Replacing the long-range repulsion in a C₁₁H₁₁ radical with one square by a short-range lower bound

The molecule is C₁₁H₁₁, with the SMILES [CH2]C=C(C=C)C1=C(C=C)C=C1. Its 11 carbons, numbered in that order, have one π orbital each, and the 11 bonds are 1–2–3–4–5, 6–7–8–9, 10–11, 3–6, 6–11 and 7–10. The Hamiltonian is H = −t Σ hᵢⱼ + U Σ nᵢ↑nᵢ↓ + Σ Vᵢⱼ(nᵢ − 1)(nⱼ − 1), where hᵢⱼ = Σσ (c†ᵢσ cⱼσ + h.c.) hops along a bond. Here t = 2.4 eV and U = 11.13 eV. The geometry is idealized as flat, with bonds of 1.4 Å, regular rings, radial bonds from the rings and 120° angles in the chains; 1–2–3–4, 6–3–4–5, 2–3–6–7 and 6–7–8–9 are trans. The last sum has each pair of atoms once. At r Å apart, Vᵢⱼ is the Mataga–Nishimoto form U/(1 + Ur/14.4) rounded to 0.01 eV, which at the shortest distances gives 5.35 eV at 1.40 Å, 4.40 eV at 1.98 Å and 3.87 eV at 2.425 Å.

E₀ is the lowest energy of this finite Pariser–Parr–Pople model with 11 π electrons. How much of the repulsion can a short-range model keep, while staying below it as an operator?

Bounds are rounded outwards (lower ones down, upper ones up), and the uniform repulsion W is rounded down. Errors come from the printed numbers.

Up to one-body terms the repulsion is ½Σᵢⱼ Vᵢⱼnᵢnⱼ, with Vᵢᵢ = U. Some of its rows are:
atom 1: 11.13, 5.35, 3.87, 2.88, 2.62, 3.52, 2.64, 2.16, 1.83, 2.64, 3.53
atom 2: 5.35, 11.13, 5.35, 3.87, 3.52, 3.87, 2.83, 2.38, 1.95, 2.59, 3.28
atom 3: 3.87, 5.35, 11.13, 5.35, 3.87, 5.35, 3.71, 3.08, 2.38, 3.08, 3.71
atom 4: 2.88, 3.87, 5.35, 11.13, 5.35, 3.87, 3.28, 3.13, 2.40, 2.59, 2.83
atom 5: 2.62, 3.52, 3.87, 5.35, 11.13, 2.88, 2.49, 2.43, 1.97, 2.09, 2.29
atom 6: 3.52, 3.87, 5.35, 3.87, 2.88, 11.13, 5.35, 3.71, 2.83, 4.40, 5.35

Put xᵢ = nᵢ − 1, so that Σxᵢ = 0; all eigenvalues below are on such neutral vectors. If V − W is positive semidefinite on them, dropping ½x·(V − W)x can only lower the energy. This is Onsager's argument, and it leaves the repulsion W and a one-body potential. The simpler model's ground state, tried in the full H, also gives an upper bound. A uniform on-site W can be as large as V's least eigenvalue, 4.494 eV, whose charge pattern is (0.07, −0.22, 0.46, −0.20, 0.08, −0.53, 0.46, −0.21, 0.08, −0.27, 0.28). With W = 4.49 eV, the dropped term's mean in H's numerical ground state is spread over V's eigenvectors as follows.

eigenvalue v | ⟨x²⟩ along it | ½(v − 4.49)⟨x²⟩
4.494 | 0.5090 | 0.001
4.813 | 0.4721 | 0.076
5.335 | 0.4232 | 0.179
5.581 | 0.4632 | 0.253
5.997 | 0.3840 | 0.289
6.448 | 0.2948 | 0.289
7.716 | 0.2359 | 0.381
9.482 | 0.0854 | 0.213
11.501 | 0.0877 | 0.307
14.883 | 0.0480 | 0.249

A small semidefinite program then chooses, for each of three ranges, a W that is positive semidefinite on neutral vectors and makes that mean nearly least, and V − W ⪰ 0 is checked exactly after rounding. The table has each entry where some W isn't 0.

atom or pair | V | W on-site | W up to one bond | W up to two bonds
1 | 11.13 | 6.72 | 6.83 | 7.24
2 | 11.13 | 4.02 | 6.59 | 6.72
3 | 11.13 | 4.42 | 5.94 | 6.61
4 | 11.13 | 4.17 | 6.39 | 7.02
5 | 11.13 | 6.70 | 7.38 | 7.96
6 | 11.13 | 4.50 | 5.31 | 7.21
7 | 11.13 | 3.74 | 5.49 | 7.24
8 | 11.13 | 4.86 | 6.84 | 6.26
9 | 11.13 | 5.86 | 7.84 | 6.88
10 | 11.13 | 5.06 | 6.45 | 7.95
11 | 11.13 | 4.65 | 6.49 | 7.32
1–2 | 5.35 | 0 | 1.30 | 1.53
2–3 | 5.35 | 0 | 0.77 | 1.15
3–4 | 5.35 | 0 | 0.77 | 1.37
3–6 | 5.35 | 0 | 0.58 | 1.28
4–5 | 5.35 | 0 | 1.28 | 1.89
6–7 | 5.35 | 0 | 0.29 | 1.75
6–11 | 5.35 | 0 | 0.66 | 1.62
7–8 | 5.35 | 0 | 0.85 | 1.26
7–10 | 5.35 | 0 | 0.42 | 2.02
8–9 | 5.35 | 0 | 1.70 | 0.95
10–11 | 5.35 | 0 | 1.09 | 2.19
1–3 | 3.87 | 0 | 0 | 0.05
2–4 | 3.87 | 0 | 0 | 0.09
2–6 | 3.87 | 0 | 0 | 0.23
3–5 | 3.87 | 0 | 0 | 0.50
3–7 | 3.71 | 0 | 0 | 0.18
3–11 | 3.71 | 0 | 0 | −0.06
4–6 | 3.87 | 0 | 0 | 0.39
6–8 | 3.71 | 0 | 0 | 0.30
6–10 | 4.40 | 0 | 0 | 1.14
7–9 | 3.87 | 0 | 0 | 0.42
7–11 | 4.40 | 0 | 0 | 1.09
8–10 | 3.71 | 0 | 0 | 0.07

Each interacting model's energy is certified by Barta's inequality in Lieb's cone of spin-reflection-positive states, in about 4.0 s. The best determinant found gives −16.974 eV, which is 2.101 eV above the last row's upper bound. Errors are measured from that bound, as shares of this correlation energy.

W | largest eigenvalue of V − W | dropped term's mean in H's state | Σ⟨nᵢ↑nᵢ↓⟩ in the simpler model | E₀ ≥ | E₀ ≤ | lower bound's error
none (Hartree) | 14.88 | 8.980 | 2.67 | −31.662 | −15.165 | 599%
uniform on-site | 10.39 | 2.237 | 1.80 | −21.637 | −18.683 | 122%
on-site | 9.97 | 1.647 | 1.71 | −20.954 | −18.797 | 89%
up to one bond | 6.65 | 0.685 | 1.59 | −19.812 | −19.018 | 35%
up to two bonds | 5.65 | 0.430 | 1.56 | −19.526 | −19.054 | 21%
all of V | 0.00 | 0.000 | 1.50 | −19.076 | −19.075 | –

Cutting V off in the fluctuations x, while keeping the one-body potential, isn't safe. Taking U alone or U and the bonds' Vᵢⱼ as W leaves least eigenvalues of −6.64 and −8.06 eV in V − W, and gives energies of about −13.171 and −19.129 eV, the first of which is above E₀.